Density-matrix bounds for BeNC as the Be–N bond stretches, (7e, 7o)

The model geometry is linear, with these bond lengths in Å: Be–N 1.55; C–N 1.18. From there Be–N is set to r = 1.3, 1.55, 1.9, 2.2 and 2.6 Å, the pieces moving rigidly. At each point H is the Coulomb Hamiltonian of 7 electrons in the 7 natural orbitals of a ²A₁ CASSCF/STO-3G solution, with 5 inner orbitals (5 a₁) kept full. This finite model is defined by its integrals in double precision, and its lower bounds say nothing about the continuum.

Orbitals at 1.55 Å (C2v labels; main atomic weights):
1 (a₁): σ(C–N); C 2p 47%, N 2p 39%
2 (b₁), 3 (b₂): π(C–N); N 2p 68%, C 2p 31%
4 (a₁): σ on Be; Be 2s 72%, Be 2p 23%
5 (b₁), 6 (b₂): π*(C–N); C 2p 68%, N 2p 32%
7 (a₁): σ*(C–N); C 2p 39%, N 2s 23%, C 2s 19%

E(r) is H's lowest doublet eigenvalue, in millihartree (mEh) from −105.531 hartree. The correlation energy will mean its depth below Φ, the high-spin determinant of these orbitals with most weight in that state. How do the lower bounds hold up along this path, and what do they prove about its shape?

Energy bounds are rounded outwards (lower ones down, upper ones up). The gaps and percentages that follow come from the printed numbers.

⟨H⟩ is linear in the one- and two-electron density matrices (the moments), so its minimum under conditions that every state obeys is a lower bound, here certified in interval arithmetic. The minimizing moments are called the optimum. With annihilators a, occupations n = a†a and their total N, ⟨B†B⟩ ≥ 0 for any linear combination B of monomials aa (D), a†a† (Q) or a†a (G). For aaa (T1) or a†aa (T2), the three-electron terms cancel in ⟨B†B + BB†⟩ ≥ 0. With S_z = S = 1/2, the sum rules are ⟨X(N↑ − 4)⟩ = ⟨X(N↓ − 3)⟩ = ⟨XS₊⟩ = 0 for X = 1 or a†a.

Full CI gives the trial state Ψ (²A₁), which is numerically exact, so the gaps below are the lower bounds' own slack.
r | natural occupations | weight of Φ | correlation energy | E ≤
1.3 Å | 1.98 1.95 1.95 1.00 0.05 0.05 0.02 | 0.95 | 96.9 | −67.189
1.55 Å | 1.98 1.95 1.95 1.00 0.05 0.05 0.02 | 0.94 | 104 | −104.222
1.9 Å | 1.98 1.94 1.94 1.00 0.06 0.06 0.02 | 0.94 | 111 | −58.986
2.2 Å | 1.98 1.94 1.94 1.00 0.06 0.06 0.02 | 0.93 | 115 | −0.240
2.6 Å | 1.98 1.93 1.93 1.00 0.07 0.07 0.02 | 0.93 | 119 | 73.848

Lower bounds, with each gap as a share of the correlation energy:
r | DQ | DQG | DQG+T1 | DQG+T1+T2
1.3 Å | −529 (477%) | −70.40 (3.3%) | −69.59 (2.5%) | −67.594 (0.42%)
1.55 Å | −591 (468%) | −107.93 (3.6%) | −107.00 (2.7%) | −104.770 (0.53%)
1.9 Å | −568 (459%) | −63.21 (3.8%) | −62.15 (2.9%) | −59.698 (0.64%)
2.2 Å | −521 (453%) | −4.76 (3.9%) | −3.63 (2.9%) | −1.053 (0.71%)
2.6 Å | −461 (449%) | 68.96 (4.1%) | 70.20 (3.1%) | 72.932 (0.77%)
mean seconds | 0.1 | 0.2 | 0.4 | 2.8

Next is the DQG optimum, uncertified. An eigenvalue is the least value of a condition's mean square over B with coefficients of norm 1 (– if above −10⁻⁵).
r | DQG gap | largest difference from Ψ's occupations | T1 eigenvalue | T2 eigenvalue | gap closed by T1
1.3 Å | 3.211 | 0.0052 | −0.0010 | −0.0019 | 25%
1.55 Å | 3.708 | 0.0062 | −0.0010 | −0.0023 | 25%
1.9 Å | 4.224 | 0.0072 | −0.0012 | −0.0026 | 25%
2.2 Å | 4.52 | 0.0078 | −0.0013 | −0.0028 | 25%
2.6 Å | 4.888 | 0.0083 | −0.0013 | −0.0030 | 25%

At 1.55 Å, Ψ has the leading weights |2221000⟩ 0.941, |2111110⟩ 0.018, |2021200⟩ 0.013 (digits are occupations of that point's natural orbitals, in order). The DQG optimum violates T2, for example on orbitals 1 [σ(C–N)], 2 [π(C–N)], 5 [π*(C–N)] and 7 [σ*(C–N)]. Take B₁ = a†₅↑a₇↓a₂↓ and B₂ = a†₇↑a₇↓a₁↓ (braces are anticommutators).
rounded mean of | Ψ | DQG
{B₁†, B₁} = n₂↓(1−n₅↑)n₇↓ + (1−n₂↓)n₅↑(1−n₇↓) = n₅↑ − n₂↓n₅↑ + n₂↓n₇↓ − n₅↑n₇↓ | 0.0189 | 0.0217
{B₂†, B₂} = n₁↓(1−n₇↑)n₇↓ + (1−n₁↓)n₇↑(1−n₇↓) | 0.0008 | −0.0001
{B₁†, B₂} = −[n₇↓ + (1−n₇↓)]a†₂↓a†₇↑a₅↑a₁↓ = −a†₂↓a†₇↑a₅↑a₁↓ | 0.0026 | 0.0029
The last column's −0.0001 for B₂ is already impossible, and the cross term makes it worse. For B = B₁ − 5B₂, ⟨B†B + BB†⟩ = 0.0217 − 25×0.0001 − 10×0.0029 = −0.0098, against 0.0129 in Ψ. Alone, this 2×2 block gains next to nothing.

That optimum also violates T1, for example on orbitals 1 [σ(C–N)] and 7 [σ*(C–N)]. For B = a₇↓a₁↓a₁↑, {B†, B} = n₁↑n₁↓n₇↓ + (1−n₁↑)(1−n₁↓)(1−n₇↓) = 1 − n₁↑ − n₁↓ − n₇↓ + n₁↑n₁↓ + n₁↑n₇↓ + n₁↓n₇↓ has the mean 0.0005 in Ψ, but −0.0002 in that optimum. Alone, this inequality gains next to nothing.

At 2.6 Å, where the DQG gap is largest in mEh, Ψ has the leading weights |2221000⟩ 0.929, |2111110⟩ 0.021, |2021200⟩ 0.017. The DQG optimum violates T1, for example on orbitals 1 [σ(C–N)], 2 [π(C–N)], 5 [π*(C–N)] and 7 [σ*(C–N)]. Take B₁ = a₇↑a₅↓a₁↓ and B₂ = a₅↓a₅↑a₂↓.
rounded mean of | Ψ | DQG
{B₁†, B₁} = n₁↓n₅↓n₇↑ + (1−n₁↓)(1−n₅↓)(1−n₇↑) = 1 − n₁↓ − n₅↓ − n₇↑ + n₁↓n₅↓ + n₁↓n₇↑ + n₅↓n₇↑ | 0.0066 | 0.0070
{B₂†, B₂} = n₂↓n₅↑n₅↓ + (1−n₂↓)(1−n₅↑)(1−n₅↓) | 0.0008 | −0.0001
{B₁†, B₂} = −[n₅↓ + (1−n₅↓)]a†₁↓a†₇↑a₅↑a₂↓ = −a†₁↓a†₇↑a₅↑a₂↓ | 0.0010 | 0.0018
The last column's −0.0001 for B₂ is already impossible, and the cross term makes it worse. For B = B₁ − 3B₂, ⟨B†B + BB†⟩ = 0.0070 − 9×0.0001 − 6×0.0018 = −0.0047, against 0.0078 in Ψ. Alone, this 2×2 block gains next to nothing.

That optimum also violates T2, for example on orbitals 1 [σ(C–N)], 2 [π(C–N)], 5 [π*(C–N)] and 7 [σ*(C–N)]. Take B₁ = a†₇↑a₇↓a₂↓ and B₂ = a†₅↑a₇↓a₁↓.
rounded mean of | Ψ | DQG
{B₁†, B₁} = n₂↓(1−n₇↑)n₇↓ + (1−n₂↓)n₇↑(1−n₇↓) = n₇↑ − n₂↓n₇↑ + n₂↓n₇↓ − n₇↑n₇↓ | 0.00666 | 0.00645
{B₂†, B₂} = n₁↓(1−n₅↑)n₇↓ + (1−n₁↓)n₅↑(1−n₇↓) | 0.00076 | 0.00017
{B₁†, B₂} = −[n₇↓ + (1−n₇↓)]a†₂↓a†₅↑a₇↑a₁↓ = −a†₂↓a†₅↑a₇↑a₁↓ | 0.00097 | 0.00177
In the last column the cross term's size exceeds the Cauchy–Schwarz limit √(0.00645×0.00017) = 0.00105. For B = B₁ − 3B₂, ⟨B†B + BB†⟩ = 0.00645 + 9×0.00017 − 6×0.00177 = −0.00264, against 0.00768 in Ψ. Alone, this 2×2 block gains next to nothing.

One point's lower bound and another's upper bound enclose E(2.6 Å) − E(1.55 Å), which the trial energies put at 178.07.
conditions | at least | at most | width over that
DQG | 68.96 − (−104.222) = 173.182 | 73.848 − (−107.93) = 181.778 | 4.8%
DQG+T1 | 70.20 − (−104.222) = 174.422 | 73.848 − (−107.00) = 180.848 | 3.6%
DQG+T1+T2 | 72.932 − (−104.222) = 177.154 | 73.848 − (−104.770) = 178.618 | 0.82%
DQG proves that 1.55 Å is the lowest of these points in this orbital space, whereas DQ cannot rule out 1.3 Å, 1.9 Å, 2.2 Å or 2.6 Å.